A one-dimensional mixture of two Bose gases and two Fermi gases with contact repulsion

Spinless particles fill an infinite line, with ħ = 1, total density 1 and pair potentials λc δ(x − x′). We bound the ground-state energy per particle, E, at λ = 0.05, 0.2, 0.5 and 2.

Species | Density | Mass | c with A | c with B | c with C | c with D
A (boson) | 0.1 | 1 | 6 | 1 | 2 | 3
B (boson) | 0.4 | 1 | 1 | 8 | 8 | 3
C (fermion) | 0.4 | 1 | 2 | 8 | – | 4
D (fermion) | 0.1 | 1 | 3 | 3 | 4 | –

Bounds on E and e(γ) are rounded outwards (lower ones down, upper ones up). Gaps come from the printed numbers.

A Lieb–Liniger gas of density n, inverse mass μ and coupling g has the energy density μn³e(γ)/2, with γ = g/(μn). Here e rises from γ at weak coupling to π²/3, and is enclosed from its integral equation, at the unrounded γ. The lowest state of any symmetry is bosonic, so this is a lower bound for any set of species that share μ and g. Split H into such pieces, where the μ's of those that hold a species add to at most its 1/mass, and the g's of those that hold a pair to at most its λc. The pieces' energies add to a lower bound. Like fermions never meet, so their coupling counts as ∞.

λ | Piece | n | μ | g | γ | e(γ) ≥ | Energy
0.05 | ABCD | 1 | 0.037 | 0.05 | 1.35 | 0.8000 | 0.0148
0.05 | ACD | 0.6 | 0.016 | 0.05 | 5.21 | 1.802 | 0.0031
0.05 | BCD | 0.9 | 0.067 | 0.1 | 1.66 | 0.9251 | 0.0226
0.05 | AD | 0.2 | 0.1 | 0.05 | 2.50 | 1.211 | 0.0005
0.05 | BC | 0.8 | 0.13 | 0.25 | 2.40 | 1.182 | 0.0393
0.05 | A | 0.1 | 0.847 | 0.15 | 1.77 | 0.9678 | 0.0004
0.05 | C | 0.4 | 0.75 | ∞ | ∞ | 3.289 | 0.0789
0.05 | D | 0.1 | 0.78 | ∞ | ∞ | 3.289 | 0.0013
So E ≥ 0.160.
0.2 | ABCD | 1 | 0.15 | 0.2 | 1.33 | 0.7923 | 0.0594
0.2 | ACD | 0.6 | 0.062 | 0.2 | 5.38 | 1.828 | 0.0122
0.2 | BCD | 0.9 | 0.25 | 0.4 | 1.78 | 0.9704 | 0.0884
0.2 | AD | 0.2 | 0.31 | 0.2 | 3.23 | 1.409 | 0.0017
0.2 | BC | 0.8 | 0.538 | 1 | 2.32 | 1.157 | 0.1594
0.2 | A | 0.1 | 0.478 | 0.6 | 12.6 | 2.463 | 0.0006
0.2 | D | 0.1 | 0.228 | ∞ | ∞ | 3.289 | 0.0004
So E ≥ 0.322.
0.5 | ABCD | 1 | 0.16 | 0.5 | 3.13 | 1.384 | 0.1107
0.5 | ACD | 0.6 | 0.0094 | 0.18 | 31.9 | 2.914 | 0.0030
0.5 | BCD | 0.9 | 0.28 | 1 | 3.97 | 1.577 | 0.1609
0.5 | AD | 0.2 | 0.5506 | 0.82 | 7.45 | 2.090 | 0.0046
0.5 | BC | 0.8 | 0.5506 | 2.5 | 5.68 | 1.873 | 0.2640
0.5 | A | 0.1 | 0.28 | 1.5 | 53.6 | 3.057 | 0.0004
So E ≥ 0.543. Unused coupling: AC 0.32, CD 0.32.
2 | ABCD | 1 | 0.26 | 2 | 7.69 | 2.116 | 0.2751
2 | BCD | 0.9 | 0.34 | 4 | 13.1 | 2.489 | 0.3085
2 | AD | 0.2 | 0.397 | 4 | 50.4 | 3.043 | 0.0048
2 | BC | 0.8 | 0.397 | 10 | 31.5 | 2.910 | 0.2957
2 | A | 0.1 | 0.343 | 6 | 175 | 3.215 | 0.0006
2 | C | 0.4 | 0.003 | ∞ | ∞ | 3.289 | 0.0003
2 | D | 0.1 | 0.003 | ∞ | ∞ | 3.289 | 5×10⁻⁶
So E ≥ 0.885. Unused coupling: AC 2, CD 2.

From above, a group of species shares one Lieb–Liniger wavefunction, with μ averaged over its particles and g over its pairs. Groups that overlap are independent, and add the mean field λc n n′ for each two of their species. Separate domains divide the line; n is then the density inside one, and its energy is weighted by its share.

λ | Group | Domain (share) | n | μ | g | γ | e(γ) ≤ | Energy
0.05 | A | 1 (1) | 0.1 | 1 | 0.3 | 3.00 | 1.353 | 0.0007
0.05 | B | 1 (1) | 0.4 | 1 | 0.4 | 1.00 | 0.6393 | 0.0205
0.05 | C | 1 (1) | 0.4 | 1 | ∞ | ∞ | 3.290 | 0.1053
0.05 | D | 1 (1) | 0.1 | 1 | ∞ | ∞ | 3.290 | 0.0016
Mean field adds 0.0855, so E ≤ 0.214.
0.2 | A | 1 (1) | 0.1 | 1 | 1.2 | 12.0 | 2.435 | 0.0012
0.2 | B | 1 (1) | 0.4 | 1 | 1.6 | 4.00 | 1.585 | 0.0507
0.2 | C | 1 (1) | 0.4 | 1 | ∞ | ∞ | 3.290 | 0.1053
0.2 | D | 1 (1) | 0.1 | 1 | ∞ | ∞ | 3.290 | 0.0016
Mean field adds 0.3420, so E ≤ 0.501.
0.5 | A | 1 (0.41) | 10/41 | 1 | 3 | 12.3 | 2.451 | 0.0073
0.5 | B | 1 (0.41) | 40/41 | 1 | 4 | 4.10 | 1.605 | 0.3055
0.5 | C | 2 (0.59) | 40/59 | 1 | ∞ | ∞ | 3.290 | 0.3024
0.5 | D | 2 (0.59) | 10/59 | 1 | ∞ | ∞ | 3.290 | 0.0047
Mean field adds 0.1844, so E ≤ 0.805.
2 | A | 1 (0.44) | 5/22 | 1 | 12 | 52.8 | 3.055 | 0.0079
2 | B | 1 (0.44) | 10/11 | 1 | 16 | 17.6 | 2.661 | 0.4398
2 | CD | 2 (0.56) | 25/28 | 1 | ∞ | ∞ | 3.290 | 0.6557
Mean field adds 0.1818, so E ≤ 1.286.

Method | λ = 0.05 | λ = 0.2 | λ = 0.5 | λ = 2
E ≥, pieces of one species (0.04 s per λ) | 0.128 | 0.158 | 0.182 | 0.204
E ≥, pieces of up to two species (0.1 s) | 0.151 | 0.283 | 0.461 | 0.708
E ≥, pieces of up to three species (0.2 s) | 0.160 | 0.321 | 0.539 | 0.861
E ≥, pieces of up to four species (0.2 s) | 0.160 | 0.322 | 0.543 | 0.885
E ≤, all independent | 0.214 | 0.501 | 1.038 | 3.625
E ≤, one group | 1.645 | 1.645 | 1.645 | 1.645
E ≤, all apart | 0.519 | 0.825 | 1.102 | 1.451
E ≤, best grouping | 0.214 | 0.501 | 0.805 | 1.286
best gap/upper bound | 25% | 36% | 33% | 31%